An electron in a tetragonal nanocrystal with 16 facets

In nm, the crystal is cut out by 2x + z ≤ 4 and x + 2z ≤ 5, with their images under all sign changes and the exchange of x and y. Bound the lowest eigenvalue λ of the continuum −∇² with hard walls, and the confinement energy 38.1λ/m meV for an effective mass of m = 0.25 electron masses.

Bounds are rounded outwards (lower ones down, upper ones up). Gaps, percentages and energies in meV come from the printed bounds.

facet | copies | corners | area | distance from (0, 0, 0) | copies×area/distance
2x + z = 4 | 8 | (2, −2, 0), (2, 2, 0), (1, 1, 2), (1, −1, 2) | 3√5 | 4√5/5 | 30
x + 2z = 5 | 8 | (1, −1, 2), (1, 1, 2), (0, 0, 5/2) | √5/2 | √5 | 4

The volume is 32 + 20/3 = 116/3, and a ball of that volume has a lower level (Faber–Krahn), so λ ≥ 2.242. A trial state that is constant on scaled copies of the surface gives λ ≤ π²Σ(area/distance)/(3×volume) ≈ π²×34.000/(3×38.667), at most 2.893.

The section at height z or −z has the area S = 16 − 8z + z² for 0 ≤ z ≤ 2 and 100 − 80z + 16z² for 2 ≤ z ≤ 5/2. By Faber–Krahn in the plane it costs at least V = (2.4048255…)²π/S, so the lowest level of −f″ + Vf is a lower bound. With each slab's least V, integrate −f″ + Vf = 2.09f downwards from f(5/2) = 0:

down to z | largest S | V ≥ | −f′/f
2.4 | 0.1600 | 113 | 13.4
2.3 | 0.6400 | 28.3 | 7.09
2.2 | 1.440 | 12.6 | 4.81
2.1 | 2.560 | 7.09 | 3.60
2 | 4.000 | 4.54 | 2.83
1.9 | 4.410 | 4.11 | 2.37
1.8 | 4.840 | 3.75 | 2.05
1.7 | 5.290 | 3.43 | 1.81
1.6 | 5.760 | 3.15 | 1.62
1.5 | 6.250 | 2.90 | 1.47
1.4 | 6.760 | 2.68 | 1.33
1.3 | 7.290 | 2.49 | 1.21
1.2 | 7.840 | 2.31 | 1.10
1.1 | 8.410 | 2.16 | 0.997
1 | 9.000 | 2.01 | 0.899
0.9 | 9.610 | 1.89 | 0.807
0.8 | 10.24 | 1.77 | 0.717
0.7 | 10.89 | 1.66 | 0.629
0.6 | 11.56 | 1.57 | 0.542
0.5 | 12.25 | 1.48 | 0.456
0.4 | 12.96 | 1.40 | 0.370
0.3 | 13.69 | 1.32 | 0.283
0.2 | 14.44 | 1.25 | 0.193
0.1 | 15.21 | 1.19 | 0.101
0 | 16.00 | 1.13 | 0.0043

With no node and f still growing at the middle, λ ≥ 2.09. Among states even under x → −x, y → −y and z → −z, Liu's Crouzeix–Raviart bound (8856 faces) puts the first two levels above 2.31 and 6.12. Given the second, Lehmann–Goerisch turns each Ritz upper bound into a lower one, here with polynomials on 54 tetrahedra:

degree | functions | lower | upper | gap/upper | time
2 | 85 | 2.422 | 2.465 | 1.7% | 20 ms
3 | 270 | 2.4384 | 2.4401 | 0.070% | 30 ms
4 | 622 | 2.43900 | 2.43940 | 0.016% | 80 ms
6 | 2043 | 2.439183 | 2.439244 | 0.0025% | 0.4 s

With 2.439183 ≤ λ ≤ 2.439244, the energy is 371.731 to 371.741 meV, of which Faber–Krahn proves 92% and the slices 86%. The lowest level that is odd under x → −x lies in [5.0858, 5.0870], by the same method, so it is 403.33 to 403.53 meV higher. The lowest level that is odd under z → −z lies in [4.6063, 4.6082], by the same method, so it is 330.25 to 330.56 meV higher.